Width of the third band of the optical superlattice −10 cos 2x + 12 cos 4x

An atom on the infinite line has H = −d²/dx² + V with V = −10 cos 2x + 12 cos 4x, of period π, in recoil units. Bound the width of band 3, counting the lowest as 1.

Bounds are rounded outwards (lower ones down, upper ones up). Percentages, and bounds on the width for this V, come from the printed numbers.

V is even, so by Floquet theory gap n lies between the levels aₙ and bₙ that grow out of cos nx and sin nx. Band 3 runs from max(a₂, b₂) to min(a₃, b₃), and bounding all four as below shows that these are a₂ and a₃. Subdividing the period proves V ≥ v = −13.1, against −22 from the amplitudes alone.

a₂ is the second level among 1, cos 2x, cos 4x, …, where
V × 1 = −10 cos 2x + 12 cos 4x
V cos 2x = −5 + 6 cos 2x − 5 cos 4x + 6 cos 6x
V cos 4x = 6 − 5 cos 2x − 5 cos 6x + 6 cos 8x
V cos 6x = 6 cos 2x − 5 cos 4x − 5 cos 8x + 6 cos 10x
V cos 8x = 6 cos 4x − 5 cos 6x − 5 cos 10x + 6 cos 12x
Twice the mean of f(H − E)g, for f and g up to cos 8x, is the matrix

  [−2E, −10, 12, 0, 0]
  [−10, 10 − E, −5, 6, 0]
  [12, −5, 16 − E, −5, 6]
  [0, 6, −5, 36 − E, −5]
  [0, 0, 6, −5, 64 − E]

At E = 6.9968 its pivots in Gaussian elimination (exact in sign) are −14.0, 10.1, 1.14, 17.4 and −0.000712. As two are negative, min–max gives a₂ < 6.9968. On the omitted waves H − E ≥ q² + v − E, where q ≥ 10 is the wave number. So the Schur complement is at least the matrix minus Σ uuᵀ/(q² + v − E), with u each wave's column of couplings. For the lower bound take E = 6.9952:

omitted | u | denominator
cos 10x | (0, 0, 0, 6, −5) | 100 − 13.1 − 6.9952 = 79.9048
cos 12x | (0, 0, 0, 0, 6) | 144 − 13.1 − 6.9952 = 123.9048

The entries that change are
(4, 4): 29.0048 − 36/79.9048 ≈ 28.55426
(4, 5): −5 + 30/79.9048 ≈ −4.62455
(5, 5): 57.0048 − 25/79.9048 − 36/123.9048 ≈ 56.40138

The pivots become −14.0, 10.2, 1.14, 17.0 and 0.00311. As only one is negative, a₂ ≥ 6.9952.

a₃ is the second level among cos x, cos 3x, cos 5x, …, where
V cos x = −5 cos x + cos 3x + 6 cos 5x
V cos 3x = cos x − 5 cos 5x + 6 cos 7x
V cos 5x = 6 cos x − 5 cos 3x − 5 cos 7x + 6 cos 9x
V cos 7x = 6 cos 3x − 5 cos 5x − 5 cos 9x + 6 cos 11x
V cos 9x = 6 cos 5x − 5 cos 7x − 5 cos 11x + 6 cos 13x
Up to cos 9x the matrix is

  [−4 − E, 1, 6, 0, 0]
  [1, 9 − E, −5, 6, 0]
  [6, −5, 25 − E, −5, 6]
  [0, 6, −5, 49 − E, −5]
  [0, 0, 6, −5, 81 − E]

At E = 7.4754 its pivots are −11.5, 1.61, 8.23, 2.64 and −0.0161. As two are negative, a₃ < 7.4754. For the lower bound take E = 7.4716:

omitted | u | denominator
cos 11x | (0, 0, 0, 6, −5) | 121 − 13.1 − 7.4716 = 100.4284
cos 13x | (0, 0, 0, 0, 6) | 169 − 13.1 − 7.4716 = 148.4284

The entries that change are
(4, 4): 41.5284 − 36/100.4284 ≈ 41.16994
(4, 5): −5 + 30/100.4284 ≈ −4.70128
(5, 5): 73.5284 − 25/100.4284 − 36/148.4284 ≈ 73.03693

The pivots become −11.5, 1.62, 8.26, 2.52 and 0.133. As only one is negative, a₃ ≥ 7.4716.

So 0.4748 ≤ a₃ − a₂ ≤ 0.4802. With other numbers of waves in each sector:

waves | a₂ | a₃ | uncertainty/width | time
2 | [1, 14] | [5.8, 9.1] | 3419% | 2 ms
3 | [6.86, 7.39] | [7.23, 8.07] | 287% | 2 ms
4 | [6.91, 7.25] | [7.461, 7.515] | 83% | 2 ms
5 | [6.9952, 6.9968] | [7.4716, 7.4754] | 1.1% | 2 ms
6 | [6.9951, 6.9966] | [7.47202, 7.47222] | 0.36% | 2 ms
7 | [6.9953268, 6.9953284] | [7.4720452, 7.4720490] | 0.0011% | 2 ms
8 | [6.9953268, 6.9953283] | [7.47204540, 7.47204558] | 0.00035% | 2 ms

The width therefore lies in [0.47671710, 0.47671878], about 9.5% of the free value 9 − 4. Against a₃ ≈ 7.472045, the upper bound from five waves, 7.475392, is 0.003347 too high and the lower one, 7.471669, is 0.000376 too low. Using the smallest denominator throughout would leave it 0.000437 too low. Aronszajn's projection of V − v on the same waves leaves it 0.000216 too low.

A band's Wannier function is centred on x = 0 if its two edges have the same parity, and on π/2 otherwise (Kohn, Zak). Certified with up to 24 waves, and rounded outwards:

band | bottom | top | centre
1 | a₀ ≥ −5.541 | a₁ ≤ −5.489 | 0
2 | b₁ ≥ −3.988 | b₂ ≤ −3.899 | 0
3 | a₂ ≥ 6.995 | a₃ ≤ 7.473 | 0
4 | b₃ ≥ 13.261 | b₄ ≤ 15.006 | 0
5 | a₄ ≥ 20.720 | a₅ ≤ 25.415 | 0

Changing one amplitude:

amplitude of cos 4x | width of band 3
−12 | [1.41, 1.42]
0 | [1.78, 1.79]
6 | [0.825, 0.826]
12 | [0.476, 0.477]
24 | [0.306, 0.307]
36 | [0.207, 0.208]